Which solvable potential comes closest to the attractive Hellmann potential in five dimensions?

In the continuum in five dimensions, H = −½∇² + V(r) in atomic units, with V(r) = −(1 + e^(−0.2r))/r. With n radial nodes, bound the levels (n = 0, ℓ = 0), (n = 1, ℓ = 0), (n = 1, ℓ = 1) and (n = 2, ℓ = 0) by pointwise comparison with solvable potentials. Errors, in brackets, are relative to the binding energy.

Bounds are rounded outwards (lower ones down, upper ones up). Errors and the gap come from the printed numbers.

Let U be V plus the centrifugal term. If U − W ≥ c everywhere, min–max puts each level above c plus W's level, and U − W ≤ c puts it below. Each c is proved in interval arithmetic, for rounded parameters. Only some of the forms tried are listed. On each side the last is the best, leaving aside any that barely improves on a simpler one. Errors are measured from the middle of the node count's interval.

For n = 0, ℓ = 0, U = −(1 + e^(−0.2r))/r + 1/r², and a validated node count gives −0.34223 < E < −0.34222.
- The Kratzer form, W = ½[s(s − 1)/r² − b/r], has the level ½[−b²/(2n + 2s)²]. With s = 1.76 and b = 3.04: W = 0.6688/r² − 1.52/r and U − W ≥ −0.0001, tightest at r ≈ 1.5 and ∞. Adding ½[−(3.04/3.52)²] ≈ −0.37293 gives E ≥ −0.374 (9.3%).
- The Eckart form, W = ½[s(s − 1)α²/sinh²(αr) − bα coth(αr)], has the level ½[−b²/(2n + 2s)² − α²(n + s)²] if b > 2α(n + s)². With α = 0.13, s = 1.99 and b = 3.93: W = 0.016647345/sinh²(0.13r) − 0.25545 coth(0.13r) and U − W ≥ 0.17775, tightest at r ≈ 1.1. Adding ½[−(3.93/3.98)² − 0.2587²] ≈ −0.52098 gives E ≥ −0.3433 (0.31%).
- Coulomb, with s = 2 and b = 3.87: W = 1/r² − 1.935/r and U − W ≤ 0.13237, tightest at r ≈ 2.1. Adding ½[−(3.87/4)²] ≈ −0.46803 gives E ≤ −0.3356 (1.9%).
- Eckart, with α = 0.077, s = 2 and b = 3.91: W = 0.005929/sinh²(0.077r) − 0.150535 coth(0.077r) and U − W ≤ 0.15203, tightest at r ≈ 2.0. Adding ½[−(3.91/4)² − 0.154²] ≈ −0.48961 gives E ≤ −0.3375 (1.4%).
- From above, the search found no gain from moving s away from 2 in the Coulomb form.
The gap is 1.7%. This is how far the two best curves lie from U:
r | 0.79 | 1.4 | 2.4 | 3.8 | 5.6
probability inside r | 2% | 14% | 49% | 85% | 98%
Eckart, below | 0.00118 | 0.00029 | 0.00094 | 0.00085 | 0.00169
Eckart, above | 0.01897 | 0.00236 | 0.00072 | 0.00724 | 0.01648

For n = 1, ℓ = 0, U = −(1 + e^(−0.2r))/r + 1/r², and a validated node count gives −0.10832 < E < −0.10831.
- Kratzer, with s = 1.58 and b = 2.8: W = 0.4582/r² − 1.4/r and U − W ≥ 0, tightest at r ≈ 2.0 and ∞. Adding ½[−(2.8/5.16)²] ≈ −0.1472 gives E ≥ −0.148 (37%).
- Eckart, with α = 0.11, s = 1.97 and b = 3.84: W = 0.011560945/sinh²(0.11r) − 0.2112 coth(0.11r) and U − W ≥ 0.15269, tightest at r ≈ 7.4. Adding ½[−(3.84/5.94)² − 0.3267²] ≈ −0.26232 gives E ≥ −0.1097 (1.3%).
- Coulomb, with s = 2 and b = 3.43: W = 1/r² − 1.715/r and U − W ≤ 0.0696, tightest at r ≈ 5.3. Adding ½[−(3.43/6)²] ≈ −0.1634 gives E ≤ −0.093 (14%).
- Eckart, with α = 0.052, s = 2 and b = 3.58: W = 0.002704/sinh²(0.052r) − 0.09308 coth(0.052r) and U − W ≤ 0.0935, tightest at r ≈ 4.7 and ∞. Adding ½[−(3.58/6)² − 0.156²] ≈ −0.1902 gives E ≤ −0.096 (11%).

For n = 1, ℓ = 1, U = −(1 + e^(−0.2r))/r + 3/r², and a validated node count gives −0.04395 < E < −0.04394.
- Eckart, with α = 0.067, s = 2.77 and b = 3.1: W = 0.01100455905/sinh²(0.067r) − 0.10385 coth(0.067r) and U − W ≥ 0.07145, tightest at r ≈ 15. Adding ½[−(3.1/7.54)² − 0.25259²] ≈ −0.11642 gives E ≥ −0.0450 (2.4%).
- The oscillator form, W = ½[s(s − 1)/r² + b²r²], has the level ½[b(4n + 2s + 1)]. With s = 3 and b = 0.00619: W = 3/r² + 0.00001915805r² and U − W ≤ −0.05065, tightest at r ≈ 30. Adding ½[0.00619·11] ≈ 0.03405 gives E ≤ −0.0166 (62%).
- Coulomb, with s = 3 and b = 2.58: W = 3/r² − 1.29/r and U − W ≤ 0.01664, tightest at r ≈ 12. Adding ½[−(2.58/8)²] ≈ −0.05200 gives E ≤ −0.0353 (20%).

For n = 2, ℓ = 0, U = −(1 + e^(−0.2r))/r + 1/r², and a validated node count gives −0.04797 < E < −0.04796.
- Kratzer, with s = 1.43 and b = 2.66: W = 0.30745/r² − 1.33/r and U − W ≥ −0.00013, tightest at r ≈ 2.4 and ∞. Adding ½[−(2.66/6.86)²] ≈ −0.07518 gives E ≥ −0.0754 (57%).
- Eckart, with α = 0.075, s = 1.9 and b = 3.56: W = 0.004809375/sinh²(0.075r) − 0.1335 coth(0.075r) and U − W ≥ 0.09686, tightest at r ≈ 15. Adding ½[−(3.56/7.8)² − 0.2925²] ≈ −0.14693 gives E ≥ −0.0501 (4.5%).
- Coulomb, with s = 2 and b = 2.58: W = 1/r² − 1.29/r and U − W ≤ 0.01664, tightest at r ≈ 12. Adding ½[−(2.58/8)²] ≈ −0.05200 gives E ≤ −0.0353 (26%).

By these comparisons, the step from (n = 2, ℓ = 0) up to (n = 1, ℓ = 1) is between −0.010 and 0.015, which leaves their order open.